Local-energy lower bounds in the ³Pᵉ sector of charges −1, −1, +5/4 with masses 1, 1, 8

Particles 1, 2 and 3 have charges −1, −1, +5/4 and masses 1, 1, 8, and move in continuous space. The first two are identical, with spin ½. With ħ = 1,
H = p₁²/2 + p₂²/2 + p₃²/16 − 1.25/r₁ − 1.25/r₂ + 1/r₁₂,
where r₁ and r₂ are measured from particle 3 and p₃ = −p₁ − p₂.
The ³Pᵉ sector has L = 1, even parity and antisymmetry in the positions of 1 and 2. It has no s orbitals, so its continuum starts at E∞ = −0.17361111…, the 2p energy of the pair (1, 3), whose reduced mass is 8/9. Bound the bottom E₁ of its spectrum from below without knowing any higher level, with gaps relative to the binding energy B = E∞ − E₁.

Bounds and the final range are rounded outwards (lower ends down, upper ends up). Gaps come from the printed numbers.

Barta's inequality. Every function of the sector with L_z = 1 is A times a function of r₁, r₂, r₁₂, with wⱼ = xⱼ + iyⱼ and A = w₁z₂ − z₁w₂. Take φ = N exp(−S) with N = A, which needn't be normalizable. Writing ψ = φf gives ⟨H⟩ = ∫ |φ|² Σᵢ|∇ᵢf|²/(2mᵢ) + ⟨Hφ/φ⟩, so E₁ is at least the infimum of the local energy Hφ/φ = V + Σᵢ(ΔᵢS − |∇ᵢS|² + 2∇ᵢS·∇ᵢN/N)/(2mᵢ), as the kinetic energy annihilates N. The poles of the potential V cancel if S's slope in each distance is exactly that pair's reduced mass times its attraction, divided by 1 plus the order of N's zero where that pair meets, here (8/9) × 1.25/2 and −0.5 × 1/2. That gives S₀ = (5/9)r₁ + (5/9)r₂ − 0.25r₁₂ and, with θᵢ the angle at particle i,
Hφ/φ = −59/144 + (5/36) cos θ₁ + (5/36) cos θ₂ − (25/648) cos θ₃.
This is least on a straight line, since a stationary triangle would need all three cosines' coefficients to share a strict sign. With particle 1, 2 or 3 in the middle it is −581/1296, −581/1296 or −121/1296, so E₁ ≥ −581/1296. Dropping the repulsion and p₃² gives −0.3907, which is better. From above, 154 Hylleraas terms give E₁ ≤ −0.197676, which sets the scale B ≈ 0.02406.

Cubic corrections. Take S = S₀ + P/(ℓ² + r₁² + r₂²) with ℓ = 8, where the cubic P leaves those slopes unchanged wherever two particles meet. Hφ/φ is concave in P, so the best P solves a convex problem. Its terms were dropped one at a time, always the one least missed on a sample of triangles. The table admits them in the reverse order, and gives the best bound so far:
term added | E₁ ≥ | gap/B
(r₁ + r₂)(r₁r₂ − r₁₂²) | −581/1296 | 10
r₁₂² | −0.365 | 7.0
(r₁³ + r₂³) | −0.2959 | 4.1
r₁₂³ | −0.2936 | 4.0
[r₁r₂(r₁ + r₂ − r₁₂) + r₁₂(r₁² + r₂²)/2] | −0.2555 | 2.4
(r₁² + r₂²) | −0.2406 | 1.8
With all the terms, ℓ = 1 gives −0.2617, ℓ = 4 gives −0.2475, ℓ = 20 gives −0.2744 and ℓ = 40 gives −0.331.

Certificates. Clearing denominators turns Hφ/φ − E into a polynomial of degree 11, and its Bernstein coefficients are checked to be nonnegative on boxes of size and shape that cover all triangles, however large. With P's coefficients rounded, which can cost a little,
P = r₁₂² − 0.13(r₁ + r₂)(r₁r₂ − r₁₂²) proves E₁ ≥ −0.368;
P = 1.34r₁₂² − 0.186(r₁³ + r₂³) − 0.0618(r₁ + r₂)(r₁r₂ − r₁₂²) proves E₁ ≥ −0.2964;
P = 1.43(r₁² + r₂²) + 0.686r₁₂² − 0.378(r₁³ + r₂³) − 0.145r₁₂³ − 0.246(r₁ + r₂)(r₁r₂ − r₁₂²) + 0.267[r₁r₂(r₁ + r₂ − r₁₂) + r₁₂(r₁² + r₂²)/2] proves E₁ ≥ −0.2407. On a few triangles, the local energy of S₀ compares as follows with that for the last P, whose three parts use the unrounded slopes:
r₁, r₂, r₁₂ | Hφ/φ for S₀ | S's three slopes | V | terms linear in S | quadratic term | Hφ/φ
3, 6, 3 | −0.448 | 0.552, 0.388, −0.115 | −0.292 | 0.398 | −0.315 | −0.209
3, 6, 9 | −0.093 | 0.613, 0.479, −0.0833 | −0.5139 | 0.5747 | −0.2195 | −0.1587
3, 15, 18 | −0.093 | 0.631, 0.236, −0.0406 | −0.4444 | 0.4996 | −0.2032 | −0.1480
6, 9, 12 | −0.183 | 0.508, 0.334, −0.00920 | −0.264 | 0.229 | −0.197 | −0.232
12, 15, 3 | −0.448 | 0.444, 0.298, −0.155 | 0.146 | −0.072 | −0.224 | −0.150
18, 24, 30 | −0.215 | 0.424, 0.235, 0.0346 | −0.088 | 0.060 | −0.149 | −0.177

What holds the cubic bound down at ℓ = 8. The dual optimum (uncertified) is a distribution over the triangles where Hφ/φ is least, here with r₁ ≤ r₂. Each row merges nearby triangles and shows the heaviest:
weight | r₁, r₂, r₁₂
66% | 6.4, 6.4, 10.4
14% | 2.44, 2.75, 0.31 (flat)
12% | infinitely large, as ≈ 0 : 1.00 : 1.00 (flat)
5% | ≈ 0, 5.52, 5.52 (flat)
3% | infinitely large, as 1.00 : 1.00 : ≈ 0 (flat)
< 1% | all others

Higher degrees. Take S = S₀ + P/(ℓ² + r₁² + r₂²)ⁿ, with P of degree 2n + 1 and ℓ from a coarse scan:
n | coefficients | ℓ | E₁ ≥ | gap/B | seconds
1 | 6 | 8 | −0.2406 | 1.8 | 0.4
2 | 23 | 8 | −0.20483 | 0.30 | 2
3 | 55 | 5 | −0.1992 | 0.063 | 10
4 | 106 | 8 | −0.197841 | 0.0069 | 50
So −0.197841 ≤ E₁ ≤ −0.197676. The binding energy lies between 0.024064 and 0.024230.